Quantum Max Cut on an open chain of 10

On 10 qubits, hᵢⱼ = (1 − SWAPᵢⱼ)/2 projects on a singlet. Bound the top eigenvalue λ of Σ hᵢⱼ over the 9 edges 1–2, 2–3, 3–4, 4–5, 5–6, 6–7, 7–8, 8–9, 9–10.

Bounds are rounded outwards (lower ones down, upper ones up). Percentages come from the printed bounds, and the share of λ that the matching achieves is rounded down.

Any state's score bounds λ from below. A maximum cut, {1,3,5,7,9} | {2,4,6,8,10}, takes every edge, and scores 9/2 as a product state. Singlets on the matching 1–2, 3–4, 5–6, 7–8, 9–10 leave 1/4 on the other edges, and score 5 + 4/4 = 6.

From above, a star of d edges has Σh ≤ (d+1)/2, so the positive parts of 2⟨h⟩ − 1 form a fractional matching. Its dual, yᵢ + yⱼ ≥ 1 with y = 1 on {1,3,5,7,9} (0 elsewhere), gives λ ≤ (9 + 5)/2 = 7.

Squares of Hermitian operators are nonnegative, and expand by h² = h and {hᵢⱼ, hᵢₖ} = (hᵢⱼ + hᵢₖ − hⱼₖ)/2. Images are under (1 10)(2 9)(3 8)(4 7)(5 6).
  (9 − 7h₁,₂ − 5h₂,₃)² = 81 − 59.5h₁,₂ − 47.5h₂,₃ − 17.5h₁,₃, weight 16, 2 images
  (4 − 2h₂,₃ − 3h₃,₄)² = 16 − 9h₂,₃ − 12h₃,₄ − 3h₂,₄, weight 21, 2 images
  (7 − 5h₃,₄ − 4h₄,₅)² = 49 − 35h₃,₄ − 30h₄,₅ − 10h₃,₅, weight 20, 2 images
  (4 − 2h₄,₅ − 3h₅,₆)² = 16 − 9h₄,₅ − 12h₅,₆ − 3h₄,₆, weight 39, 2 images
The weighted sum is ≥ 0, with constant 2×16×81 + 2×21×16 + 2×20×49 + 2×39×16 = 6472. Dropping non-edges, each coefficient of −h should reach 952:
  1–2, 9–10: 16×59.5 = 952
  2–3, 8–9: 16×47.5 + 21×9 = 949, short by 3 each
  3–4, 7–8: 21×12 + 20×35 = 952
  4–5, 6–7: 20×30 + 39×9 = 951, short by 1 each
  5–6: 2×39×12 = 936, short by 16
Since h ≤ 1, λ ≤ (6472 + 24)/952 < 6.8236.

Diagonalization certifies 6.50803 ≤ λ ≤ 6.50804. Measured from the lower end, the stars are 7.6% off and these squares 4.8%. At level k of a hierarchy, a semidefinite program finds the best sum of squares of degree-k polynomials in Paulis or swaps:
  Pauli level 1 (25 moments): λ ≤ 9.0001, 38% off
  swap level 1 (355 moments, 0.1 s): λ ≤ 6.5420, 0.52% off
  Pauli level 2 (355 moments, 0.2 s): λ ≤ 6.50831, 0.0043% off
  swap level 1 plus products of two edges (611 moments, 0.3 s): λ ≤ 6.50804, <0.001% off

Uncertified ⟨h⟩ at swap level 1 (in brackets, the top eigenstate), for one edge of each symmetry class: 0.89 (0.91) on 1–2, 0.56 (0.54) on 2–3, 0.82 (0.83) on 3–4, 0.59 (0.57) on 4–5, 0.82 (0.81) on 5–6. The relaxation puts 4.003 on the 10 pairs within {1…5}, where a total spin ≥ 1/2 allows (5 − 1)(5 + 3)/8 = 4. That constraint with its symmetry images gives 6.5418, closing 1% of the gap.

Total spin 5 scores 0. For each lower total spin S, the top eigenvalue, and its bound from swap level 1 with ⟨hS²⟩ = S(S+1)⟨h⟩ imposed:
  S = 4, irrep [9,1], dimension 10 − 1 = 9: x/2 ≈ 1.951, where x⁴ − 8x³ + 19x² − 12x + 1 = 0; bound 2.019
  S = 3, irrep [8,2], dimension 45 − 10 = 35: 3.735; bound 3.963
  S = 2, irrep [7,3], dimension 120 − 45 = 75: 5.201; bound 5.471
  S = 1, irrep [6,4], dimension 210 − 120 = 90: 6.181; bound 6.337
  S = 0, irrep [5,5], dimension 252 − 210 = 42: 6.508; bound 6.540
Only S = 0 has a bound reaching λ.

By the printed squares alone, the matching achieves 6/6.8236 ≥ 87.9% of λ.